A sum of squares for two coupled anharmonic coordinates

(a) A particle in two dimensions has H = −∇² + V with V = 4x⁴ + 4x²y² + y⁴/2 − 2xy² (ħ²/2m = 1). E₀ is its lowest energy. Enclose E₀ between a sum of squares and a Gaussian.
(b) As in (a), with V = 4x⁴ + 4x²y² + y⁴ − 2xy².
(c) As in (a), with V = 4x⁴ + 4x²y² + 9y⁴ − 2xy².

Bounds are rounded outwards (lower ones down, upper ones up). Gaps and percentages come from the rounded numbers as printed.

(a) For any real vector field W, H = ΣAᵢ†Aᵢ + U with Aᵢ = ∂ᵢ + Wᵢ and U = V + div W − |W|². So E₀ ≥ min U.

W = (x, y) has div W = 2 and |W|² = x² + y², so
  U = 4x⁴ + 4x²y² + y⁴/2 − 2xy² − x² − y² + 2
    = 4(x² + 3y²/16 − 1/4)² + (23/64)(y² − 16x/23 − 28/23)² + (5/2)(xy − 3y/10)² + (19/23)(x − 7/19)² + y²/40 + 21/19
and E₀ ≥ 21/19 > 1.10.

W = (2x, y) has div W = 3 and |W|² = 4x² + y², so
  U = 4x⁴ + 4x²y² + y⁴/2 − 2xy² − 4x² − y² + 3
    = 4(x² + y²/4 − 1/2)² + (1/4)(y² − 1)² + 2(xy − y/2)² + 7/4
and E₀ ≥ 7/4 = 1.75.

W = (11x/6 − y²/3, y) has div W = 17/6 and |W|² = y⁴/9 − 11xy²/9 + 121x²/36 + y², so
  U = 4x⁴ + 4x²y² + 7y⁴/18 − 7xy²/9 − 121x²/36 − y² + 17/6
    = 4(x² + 7y²/24 − 31/72)² + (7/144)(y² + 4x/7 − 26/21)² + (5/3)(xy − y/4)² + (17/252)(x + 26/51)² + y²/48 + 44059/22032
and E₀ ≥ 44059/22032 > 1.99.

Upper bound. Let ψ² be Gaussian with variances (α, β) and mean (x₀, 0), so that its kinetic energy is 1/(4α) + 1/(4β). Here ⟨V⟩ = 4x₀⁴ + 24x₀²α + 12α² + 4x₀²β + 4αβ + 3β²/2 − 2x₀β. With α = 1/5, β = 2/5 and x₀ = 0, E₀ ≤ (5/4 + 5/8) + (12/25 + 8/25 + 6/25) = 583/200 < 2.92.

So 1.99 ≤ E₀ ≤ 2.92, a gap of 33% of the zero-point energy (2.85). Numerically (uncertified) E₀ ≈ 2.827. On the same scale the lower bounds 1.10, 1.75 and 1.99 miss it by 61%, 38% and 29%, and the upper by 3.3%.

(b) W = (x, y) has div W = 2 and |W|² = x² + y², so
  U = 4x⁴ + 4x²y² + y⁴ − 2xy² − x² − y² + 2
    = 4(x² + y²/8 − 1/8)² + (15/16)(y² − 11/15)² + 3(xy − y/3)² + y²/6 + 43/30
and E₀ ≥ 43/30 > 1.43.

W = (2x, y) has div W = 3 and |W|² = 4x² + y², so
  U = 4x⁴ + 4x²y² + y⁴ − 2xy² − 4x² − y² + 3
    = 4(x² + 3y²/8 − 1/2)² + (7/16)(y² − 4/7)² + (xy − y)² + 13/7
and E₀ ≥ 13/7 > 1.85.

W = (11x/6 − 1/6, 4y/3) has div W = 19/6 and |W|² = 121x²/36 + 16y²/9 − 11x/18 + 1/36, so
  U = 4x⁴ + 4x²y² + y⁴ − 2xy² − 121x²/36 − 16y²/9 + 11x/18 + 113/36
    = 4(x² + 5y²/16 − 139/288)² + (39/64)(y² − 32x/39 − 473/702)² + (3/2)(xy − y/3)² + (7/78)(x − 22/63)² + y²/12 + 8707/4536
and E₀ ≥ 8707/4536 > 1.91.

W = (9x/5 − 2y²/5, 6y/5) has div W = 3 and |W|² = 4y⁴/25 − 36xy²/25 + 81x²/25 + 36y²/25, so
  U = 4x⁴ + 4x²y² + 21y⁴/25 − 14xy²/25 − 81x²/25 − 36y²/25 + 3
    = 4(x² + 2y²/5 − 33/80)² + (1/5)(y² − 2x/5 − 17/40)² + (4/5)(xy − y/4)² + (7/250)(x − 17/14)² + 2511/1120
and E₀ ≥ 2511/1120 > 2.24.

Upper bound. Here ⟨V⟩ = 4x₀⁴ + 24x₀²α + 12α² + 4x₀²β + 4αβ + 3β² − 2x₀β. With α = 3/16, β = 3/8 and x₀ = 1/16, E₀ ≤ (4/3 + 2/3) + (7201/16384 + 147/512 + 27/64 − 3/64) = 50817/16384 < 3.11.

So 2.24 ≤ E₀ ≤ 3.11, a gap of 29% of the zero-point energy (3.01). Numerically (uncertified) E₀ ≈ 3.001. On the same scale the lower bounds 1.43, 1.85, 1.91 and 2.24 miss it by 52%, 38%, 36% and 25%, and the upper by 3.6%.

(c) W = (2x, 2y) has div W = 4 and |W|² = 4x² + 4y², so
  U = 4x⁴ + 4x²y² + 9y⁴ − 2xy² − 4x² − 4y² + 4
    = 4(x² + y²/2 − 9/16)² + 8(y² − x/8 − 7/64)² + (3/8)(x − 7/24)² + 1001/384
and E₀ ≥ 1001/384 > 2.606.

W = (5x/3 − 1/6, 7y/3) has div W = 4 and |W|² = 25x²/9 + 49y²/9 − 5x/9 + 1/36, so
  U = 4x⁴ + 4x²y² + 9y⁴ − 2xy² − 25x²/9 − 49y²/9 + 5x/9 + 143/36
    = 4(x² + y²/2 − 7/18)² + 8(y² − x/8 − 35/144)² + (5/24)(x + 1/6)² + 26/9
and E₀ ≥ 26/9 > 2.888.

Upper bound. Here ⟨V⟩ = 4x₀⁴ + 24x₀²α + 12α² + 4x₀²β + 4αβ + 27β² − 2x₀β. With α = 1/5, β = 3/20 and x₀ = 1/40, E₀ ≤ (5/4 + 5/3) + (309121/640000 + 963/8000 + 243/400 − 3/400) < 4.121.

So 2.888 ≤ E₀ ≤ 4.121, a gap of 31% of the zero-point energy (4.03). Numerically (uncertified) E₀ ≈ 4.0313. On the same scale the lower bounds 2.606 and 2.888 miss it by 35% and 28%, and the upper by 2.2%.